Frustrating spins 1 and 3/2 on an 8-site fragment of the simple cubic lattice

Sites 1, 2, 3, 5, 6, 8 have spin s = 1; sites 4, 7 have spin s = 3/2. H = Σ J Sᵢ·Sⱼ over 10 bonds:
J = 1 on 1–4, 2–7, 3–4, 4–5, 6–7, 7–8
J = −1 on 1–2, 3–6, 4–7
J = x on 5–8
As x rises from 0, bound the first point x* at which the ground state's total spin changes.

Bounds are rounded outwards (lower ones down, upper ones up), and the intercepts and slopes of the states' lines are rounded up. Percentages come from the printed bounds.

Write H = A + xB. For x ≤ 0, Lieb–Mattis applies to the sublattices {1,2,3,5,6,8} and {4,7}, of spins 6×1 = 6 and 2×3/2 = 3, so S = 3. Let E be the lowest energy with S = 3, and F that of the other 9 sectors. Certified diagonalization (<0.1 s) gives, at x = 0:
S | multiplets | energy ≥ | slope ⟨B⟩ ≤
0 | 120 | −11.259 | −0.992
1 | 316 | −12.750 | −1.523
2 | 405 | −14.139 | −0.993
3 | 379 | −15.397 | 0.924
4 | 280 | −13.239 | 0.945
5 | 166 | −10.594 | 0.960
6 | 78 | −7.456 | 0.974
The 3 sectors left out have energy ≥ −3.842.

Split B into solvable pieces:
  S₅·S₈ ≥ −1×(1 + 1) = −2
So B ≥ −2. By Weyl, F ≥ −14.139 − 2x while E's state at x = 0 gives E ≤ −15.396 + 0.924x, so x* ≥ 1.257/2.924 ≥ 0.429.

E and F are concave, so they lie above their chords and below their states' lines ⟨A⟩ + x⟨B⟩. The spin holds while one of E's lines is under F's chords, and has changed once one of F's lines is under E's chords. A coarse scan first finds the spin changed at x = 1, so start there.
x = 1: E ≥ −14.505 with line −15.35 + 0.847x, and F ≥ −15.171 (S = 2) with line −14.112 − 1.057x.
  −15.35 + 0.847x minus F's chord is −1.211 at 0 and 0.668 at 1, so x* ≥ 1×1.211/1.879 ≥ 0.644.
  −14.112 − 1.057x minus E's chord is 1.285 at 0 and −0.664 at 1, so x* ≤ 1×1.285/1.949 ≤ 0.660.
x = 0.65: E ≥ −14.8074 with line −15.3815 + 0.8835x, and F ≥ −14.8028 (S = 2) with line −14.1249 − 1.0428x.
  [0, 0.65] is safe: at worst, at 0.65, −14.807 < −14.803.
  −15.3815 + 0.8835x minus F's chord is −0.004425 at 0.65 and 0.673 at 1, so x* ≥ 0.65 + 0.35×0.004425/0.677425 ≥ 0.6522.
  −14.1249 − 1.0428x minus E's chord is 0.00468 at 0.65 and −0.6627 at 1, so x* ≤ 0.65 + 0.35×0.00468/0.66738 ≤ 0.6525.

So 0.6522 ≤ x* ≤ 0.6525. The width is 0.046% of the lower end, and Weyl's bound reached 66% of that end. To first order in x, S = 2 would cross at (−14.139 + 15.397)/(0.924 + 0.993) ≈ 0.656. Classical spins start to cant near 0.604. Further diagonalization finds a ground state with S = 2 at x = 0.654, 1 and 1.5; S = 1 at x = 2, 3, 5 and 10.